The magnetization curve of the spin-½ Heisenberg three-leg triangular strip

Each cell n ∈ ℤ has spins aₙ, bₙ and cₙ of length ½ (ħ = 1), and

H = H₀ − h Sᶻ_total, with H₀ = Σₙ [aₙ·aₙ₊₁ + bₙ·bₙ₊₁ + cₙ·cₙ₊₁ + 1.5 (aₙ·bₙ + bₙ·cₙ + bₙ·aₙ₊₁ + cₙ·bₙ₊₁)].

Bound M, the ground state's Sᶻ per cell, for h ≥ 0.

Bounds on energies, M and h are rounded outwards (lower ones down, upper ones up). Widths come from the printed bounds.

Let e(h) be the ground-state energy per cell. At h = 2.4, the translates of

K = a₁·a₂ + b₁·b₂ + c₁·c₂ + 0.7 a₁·b₁ + 0.8 a₂·b₂ + 0.8 b₁·c₁ + 0.7 b₂·c₂ + 1.5 b₁·a₂ + 1.5 c₁·b₂ − 0.7 aᶻ₁ − 1.7 aᶻ₂ − 1.2 bᶻ₁ − 1.2 bᶻ₂ − 1.7 cᶻ₁ − 0.7 cᶻ₂

add up to H. The lowest sectors of K begin at −1.818 for total Sᶻ = −1 (15 states), −2.741 for 0 (20), −3.078 for 1 (15) and −2.781 for 2 (6). So e(2.4) ≥ −3.078.

Below, L ≤ e comes in the same way from clusters of up to ten spins, with the best added operator that cancels between translates. These are separate certificates, which are not printed, and L(2.4) = −2.8528 improves on the bound from K. A matrix-product state with ⟨H₀⟩ ≤ ε and magnetization m (both rounded safely) gives e ≤ U = ε − hm, rounded up. Reversing all spins shows that M ≥ 0 for h > 0. A ground state at h is a trial state at h′, so (h′ − h)M ≤ U(h) − L(h′), and the best h′ on each side gives the last column. A cluster certificate proves M = 1.5 for h > 5.063.

h | ε | m | U | L | proved M
0 | −1.838 | 0 | −1.838 | −1.901 | within ±0.23
0.4 | −1.7819 | 0.25 | −1.8819 | −1.928 | 0 to 0.43
0.8 | −1.6487 | 0.5 | −2.0487 | −2.0534 | 0.30 to 0.51
1.2 | −1.6487 | 0.5 | −2.2487 | −2.2528 | 0.488 to 0.504
1.6 | −1.6487 | 0.5 | −2.4487 | −2.4527 | 0.494 to 0.506
2 | −1.6487 | 0.5 | −2.6487 | −2.6527 | 0.496 to 0.511
2.4 | −1.6487 | 0.5 | −2.8487 | −2.8528 | 0.497 to 0.564
2.8 | −1.1842 | 0.6696 | −3.059 | −3.074 | 0.51 to 0.84
3.2 | −0.5537 | 0.8836 | −3.3812 | −3.393 | 0.76 to 1.01
3.6 | −0.1715 | 1 | −3.7715 | −3.782 | 0.946 to 1.025
4 | −0.1715 | 1 | −4.1715 | −4.185 | 0.973 to 1.049
4.4 | −0.1344 | 1.0085 | −4.5718 | −4.591 | 0.98 to 1.13
4.8 | 0.5852 | 1.1666 | −5.0144 | −5.0235 | 1.05 to 1.34
5.2 | 2.25 | 1.5 | −5.55 | −5.55 | 1.5

The trial energy −1.6487 − 0.5h exceeds L(0.8) by at most 0.0047 and L(2.4) by at most 0.0041, so 0.5 − 0.0047/(h − 0.8) ≤ M ≤ 0.5 + 0.0041/(2.4 − h) in between. For 1.2 ≤ h ≤ 2, this keeps M within 0.488 to 0.511, where 1/2 is 1/3 of saturation. The trial state at h = 0.8 has, averaged over n, ⟨aᶻₙ⟩ = 0.347, ⟨bᶻₙ⟩ = −0.194, ⟨cᶻₙ⟩ = 0.347, ⟨aₙ·aₙ₊₁⟩ = 0.151, ⟨bₙ·bₙ₊₁⟩ = 0.089, ⟨cₙ·cₙ₊₁⟩ = 0.151, ⟨aₙ·bₙ⟩ = −0.340, ⟨bₙ·cₙ⟩ = −0.340, ⟨bₙ·aₙ₊₁⟩ = −0.340 and ⟨cₙ·bₙ₊₁⟩ = −0.340.

The trial states stay at m ≈ 1 (2/3 of saturation) from h = 3.6 to 4, but with U − L up to 0.0135 there, M is held only loosely. The trial state at h = 3.6 has, averaged over n, ⟨aᶻₙ⟩ = 0.452, ⟨bᶻₙ⟩ = 0.097, ⟨cᶻₙ⟩ = 0.452, ⟨aₙ·aₙ₊₁⟩ = 0.214, ⟨bₙ·bₙ₊₁⟩ = −0.239, ⟨cₙ·cₙ₊₁⟩ = 0.214, ⟨aₙ·bₙ⟩ = −0.060, ⟨bₙ·cₙ⟩ = −0.060, ⟨bₙ·aₙ₊₁⟩ = −0.060 and ⟨cₙ·bₙ₊₁⟩ = −0.060.

At h = 1.6, the rows 0.8 and 2.4 give (−2.0534 + 2.4487)/0.8 ≤ M ≤ (−2.4487 + 2.8528)/0.8. That interval depends on the cluster (a run of sites in the order a₁, b₁, c₁, a₂, …) as follows.

best of up to three clusters of each length, by the sum of both L | L(0.8) | L(2.4) | M(1.6) | width, as a part of saturation | time
b₁…a₃ | −2.289 | −2.953 | 0.19 to 0.64 | 30% | 0.1 s
b₁…b₃ | −2.125 | −2.892 | 0.40 to 0.56 | 11% | 0.2 s
a₁…b₃ | −2.087 | −2.87 | 0.452 to 0.527 | 5.0% | 0.5 s
b₁…a₄ | −2.059 | −2.8587 | 0.487 to 0.513 | 1.7% | 2 s
first table (up to 10 spins) | −2.0534 | −2.8528 | 0.494 to 0.506 | 0.80% | 13 s

The rounded table can't prove an exactly flat plateau, but it limits how wide one can be. A state of magnetization M has ⟨H₀⟩ ≥ L + hM for every row of the first table. To be a ground state it must lie at or below every trial energy, which is possible only between the fields listed here for chosen values of M.

M | ⟨H₀⟩ ≥ | lowest h | highest h
0 | −1.901 | 0 | (−1.7819 + 1.901)/0.25 ≤ 0.48
1/2 | −1.6527 | (−1.6527 + 1.7819)/(0.5 − 0.25) ≥ 0.51 | (−1.1842 + 1.6527)/(0.6696 − 0.5) ≤ 2.77
1 | −0.182 | (−0.182 + 0.5537)/(1 − 0.8836) ≥ 3.19 | (0.5852 + 0.182)/(1.1666 − 1) ≤ 4.61